Interstitial ordering on the pyrochlore lattice, with a hard core and V₆

The infinite pyrochlore lattice has sites (0,0,0), (1,1,0), (1,0,1), (0,1,1), repeated with periods (2,2,0), (2,0,2) and (0,2,2), with metric R² = x² + y² + z². Each site has an occupation n = 0 or 1, and H = Σ V nᵢnⱼ, counting each pair once, with couplings labelled by symmetry class. No two particles may form a pair of class 1, 2, 3, 3′, 4 or 5. The particles model guest atoms in the octahedral sites of a spinel framework, ignoring any lower symmetry of the host.

class | R² | example | pairs per site
1 | 2 | (0,0,0) to (1,1,0) | 3
2 | 6 | (0,0,0) to (2,−1,1) | 6
3 | 8 | (0,0,0) to (−2,2,0), no site at its midpoint | 3
3′ | 8 | (0,0,0) to (2,2,0), a site at its midpoint | 3
4 | 10 | (0,0,0) to (−3,1,0) | 6
5 | 14 | (0,0,0) to (3,2,1) | 12
6 | 16 | (0,0,0) to (4,0,0) | 3

Bound the least energy per site E₀ at each filling θ from 0 to close packing, for V₆ = −1.

With spatial averages θ = ⟨n⟩ and P = ⟨nᵢnⱼ⟩, the energy per site is E = 3V₆P₆. An inequality that holds in every state of a small cluster can be averaged over all the cluster's symmetry images. That makes it a linear constraint on these moments in any configuration, periodic or not. Below, a, b, c, … are the values on a cluster's sites, in order, and brackets give the classes of their pairs. Coexisting domains of two structures attain the chord between their points (θ, E). Kanamori's method proves a chord to be E₀ by writing E minus the chord as a sum of nonnegative terms.

For V₆ = −1, E = −3P₆. A search of periodic cells suggests these structures, with moments (θ, P₆):
I: the empty lattice; (0, 0); E = 0
II: particles only at (1,0,1), with periods (4,0,0), (0,4,0), (0,0,4) (16-site cell); (1/16, 1/16); E = −3/16
III: particles only where 4x + z ≡ 0 mod 15 (60-site cell); (1/15, 1/45); E = −1/15

On the pair a (0,0,0), b (4,0,0) [in class 6], L₁ = ⟨b(1−a)⟩ = θ − P₆ ≥ 0.
Chord I–II is exact, as E + 3θ = 3L₁ ≥ 0.
On the 20-site cluster a (3,0,−1), b (2,1,−1), c (1,2,−1), d (3,−1,0), e (0,0,0), f (4,0,0), g (1,1,0), k (2,2,0), l (3,3,0), m (2,−1,1), o (1,0,1), p (0,1,1), r (4,1,1), s (3,2,1), t (1,−1,2), u (2,0,2), v (3,1,2), w (0,2,2), β (4,2,2), γ (3,0,3), add these lines, whose means follow the arrows:
  −p − 2(a + b + c + d + f + g + k + m + o + r + s + t + u + v) → −29θ
  pr − 2wβ → −P₆
  fp − pβ → 0, in a further class 7, with R² = 18
  2ct − (el + eγ) → 0, in a further class 7′, with R² = 18
Over 46 allowed states the least sum is −2, so L₂ = 2 − 29θ − P₆ ≥ 0.
On a (2,1,−1), b (1,2,−1), c (0,0,0), d (1,1,0), e (2,2,0), f (3,3,0), g (2,−1,1), k (1,0,1), l (0,1,1), m (−1,2,1), o (3,2,1), p (2,3,1), r (1,−1,2), s (2,0,2), t (−1,1,2), u (3,1,2), v (0,2,2), w (1,3,2), β (3,0,3), γ (2,1,3), ζ (1,2,3), η (0,3,3), add:
  a + b + g + m + r + t − 2(c + d + e + f + k + l + o + p + s + u + v + w + β + γ + ζ + η) → −26θ
  −(aγ + bζ + gp + mo + rw + tu) → −6P₆
  aβ + bη + fg + fm + rη + tβ − (aζ + bγ + gw + mu + ot + pr) → 0, in class 7
  2(cf + cβ + cη + fβ + fη + βη) − 4(at + br + gm) → 0, in class 7′
Over 70 allowed states the least sum is −2, so L₃ = 1 − 13θ − 3P₆ ≥ 0.
Chord II–III is not proved: E − (29θ − 77/37) = (24/37)L₂ + (29/37)L₃ ≥ 0 falls 3/37 short.
Also 2/29 − θ = (1/29)L₂ + (1/29)P₆, so close packing lies between 1/15 and 2/29.

A linear program at fixed θ also bounds E₀, starting from the range that the one-site moment leaves each term alone (Fréchet's inequalities). The table gives its bound at the θ of II and III as larger clusters are admitted, and the worst gap there, relative to |E| = 3/16 of II.

θ | 1/16 | 1/15 | gap
each term alone (Fréchet) | −3/16 | −1/5 | 71%
plus L on ≤ 20 sites | −3/16 | −1/5 | 71%
plus L on ≤ 22 sites | −3/16 | −2/15 | 36%

The searches whose results were kept took 0.7 s, with candidate clusters and inequalities already listed.